The 2sσ level of LiH³⁺ at R = 3 bohr

An electron in ℝ³ has H = −½Δ − 3/r_A − 1/r_B in atomic units, with A and B fixed 3 apart. In ξ = (r_A+r_B)/3 and η = (r_B−r_A)/3, 2sσ has axial angular momentum m = 0, one node in ξ and no node in η. We enclose the 2sσ eigenvalue E.

Bounds are rounded outwards (lower ones down, upper ones up). Gaps and percentages come from the printed numbers, unless stated otherwise.

At R = 0 the level is the 2s state of charge 4, at −2. At large R, 2sσ becomes A's n = 2 parabolic state with n₁ = 1, n₂ = 0, at −9/8. The multipole series −9/8 − 1/R + 1/R² − 2/(3R³) estimates −1.37191, without proof.

With E = −(2/9)p², 2r_Ar_B(H−E) splits into
X = −∂(ξ²−1)∂ + p²(ξ²−1) − 12ξ on ξ > 1 and Y = −∂(1−η²)∂ + p²(1−η²) − 6η on |η| < 1.
Let α be X's second eigenvalue, and β Y's lowest. Both grow with p, and they cancel at the p of 2sσ. So any p and λ with α ≥ λ ≥ −β prove E ≥ −(2/9)p², and the reverse inequalities prove the reverse.

For a lower bound take p = 2.49 and λ = 0.85, and put ν = 12/2p = 200/83 and x = 4.98(ξ−1). Expand in Laguerre functions, f = e^(−x/2) Σ cₖLₖ(x). X is the diagonal 9.96(k+1/2) − ν(ν−1) − 12, plus D†D with D = x d/dx + x/2 − 117/83. D†D is a sum of squares that link neighbouring k. Dropping the squares that reach k ≥ 3 can only lower X − 0.85. It leaves a diagonal tail ≥ 18.6 and this form, exact in the proof and rounded here:
−11.27c₀² − 1.307c₁² + 8.653c₂² + (1.410c₀ + c₁)² + (0.4096c₁ + 2c₂)².
Gaussian elimination, here and below on the exact form, gives the pivots −9.28 (c₀), 0.0752 (c₁), 3.73 (c₂). Each negative one counts an eigenvalue under λ, and with one negative pivot, α ≥ 0.85.

On series Σ (2l+1)uₗPₗ(η) of Legendre polynomials, Y + 0.85 has the form Σ [(2l+1)(l²+l−5.15)uₗ² + 6(l+1)(uₗ−uₗ₊₁)² + 6.2001(l+1)(l+2)(uₗ−uₗ₊₂)²/(2l+3)]. Dropping the squares that reach l ≥ 6 leaves a tail ≥ 36.85 and this symmetric 6×6 band matrix:
l | diagonal | to l+1 | to l+2 | pivot
0 | 4.983 | −6 | −4.133 | 4.98
1 | 15.99 | −12 | −7.440 | 8.77
2 | 49.01 | −18 | −10.63 | 12.7
3 | 111.2 | −24 | −13.78 | 22.2
4 | 198.3 | −30 | – | 71.7
5 | 317.1 | – | – | 255
With no negative pivot, β ≥ −0.85 and E ≥ −(2/9)(2.49)² ≥ −1.378.

For an upper bound keep every square, but set the coefficients with k ≥ 3 or l ≥ 6 to zero, which can only raise α and β. At p = 2.48, λ = 0.8 and ν = 75/31, X − 0.8 gives
−11.27c₀² − 1.354c₁² + 8.566c₂² + (1.419c₀ + c₁)² + (0.4194c₁ + 2c₂)² + (−0.5806c₂)²,
with pivots −9.26 (c₀), 0.0395 (c₁), −4.90 (c₂), so α < 0.8. Y + 0.8 gives Σ [(2l+1)(l²+l−5.2)uₗ² + 6(l+1)(uₗ−uₗ₊₁)² + 6.1504(l+1)(l+2)(uₗ−uₗ₊₂)²/(2l+3)], which is about −16 at (u₀, u₁, u₂, u₃, u₄, u₅) = (27, 17, 8, 3, 1, 0). So β < −0.8 and E < −1.366.

Keeping N Laguerre and L Legendre terms, and tuning p, gives these bounds on E. The spreads are the distances between the two bounds on α, and on β, at the true p.
N | L | α spread | β spread | lower | upper | gap/(−E) | time
0 | 0 | – | – | −2.36 | none | – | 6 ms
3 | 2 | 0.001 | 5 | −1.93 | −1.21 | 52% | 7 ms
3 | 4 | 0.001 | 0.5 | −1.430 | −1.366 | 4.7% | 6 ms
3 | 6 | 0.001 | 0.005 | −1.37283 | −1.37212 | 0.052% | 7 ms
4 | 8 | 4×10⁻⁵ | 1×10⁻⁵ | −1.3721986 | −1.3721933 | 0.00039% | 7 ms
5 | 10 | 2×10⁻⁶ | 8×10⁻⁹ | −1.37219474 | −1.37219454 | 1.5×10⁻⁵% | 6 ms
6 | 10 | 1×10⁻⁷ | 8×10⁻⁹ | −1.372194617 | −1.372194604 | 9.5×10⁻⁷% | 7 ms
The first row, with no squares, solves 6p + 6/p − 36/p² = 18. With long cuts but one whole group of squares omitted, the bound is −1.68 without p²(1−η²) (22% too low), −1.55 without 6(1−η) (13% too low) and −1.51 without D†D (10% too low). The estimate −1.37191 was 0.021% too high.

Uncertified, the eigenfunctions of X and Y for 2sσ have ⟨ξ⟩ = 1.587, ⟨ξ²⟩ = 2.762, ⟨η⟩ = 0.809 and ⟨η²⟩ = 0.690. So ⟨1/r_A⟩ = (2/3)(1.587 + 0.809)/(2.762 − 0.690) = 0.771, ⟨1/r_B⟩ = (2/3)(1.587 − 0.809)/(2.762 − 0.690) = 0.250. Their unrounded values give ⟨−½Δ⟩ = 1.19 and, by the virial theorem, dE/dR = 0.061.

Stretching LiH³⁺ in 2sσ, cuts that reach a gap of 0.01% before rounding give:
R | p | N | L | E
1.5 | 1.3 | 4 | 6 | [−1.5174, −1.5172]
3 | 2.5 | 4 | 7 | [−1.3723, −1.3721]
5 | 4.0 | 3 | 9 | [−1.2907, −1.2906]
8 | 6.3 | 3 | 10 | [−1.2359, −1.2357]
12 | 9.3 | 3 | 12 | [−1.2019, −1.2017]
25 | 19 | 3 | 16 | [−1.1636, −1.1634]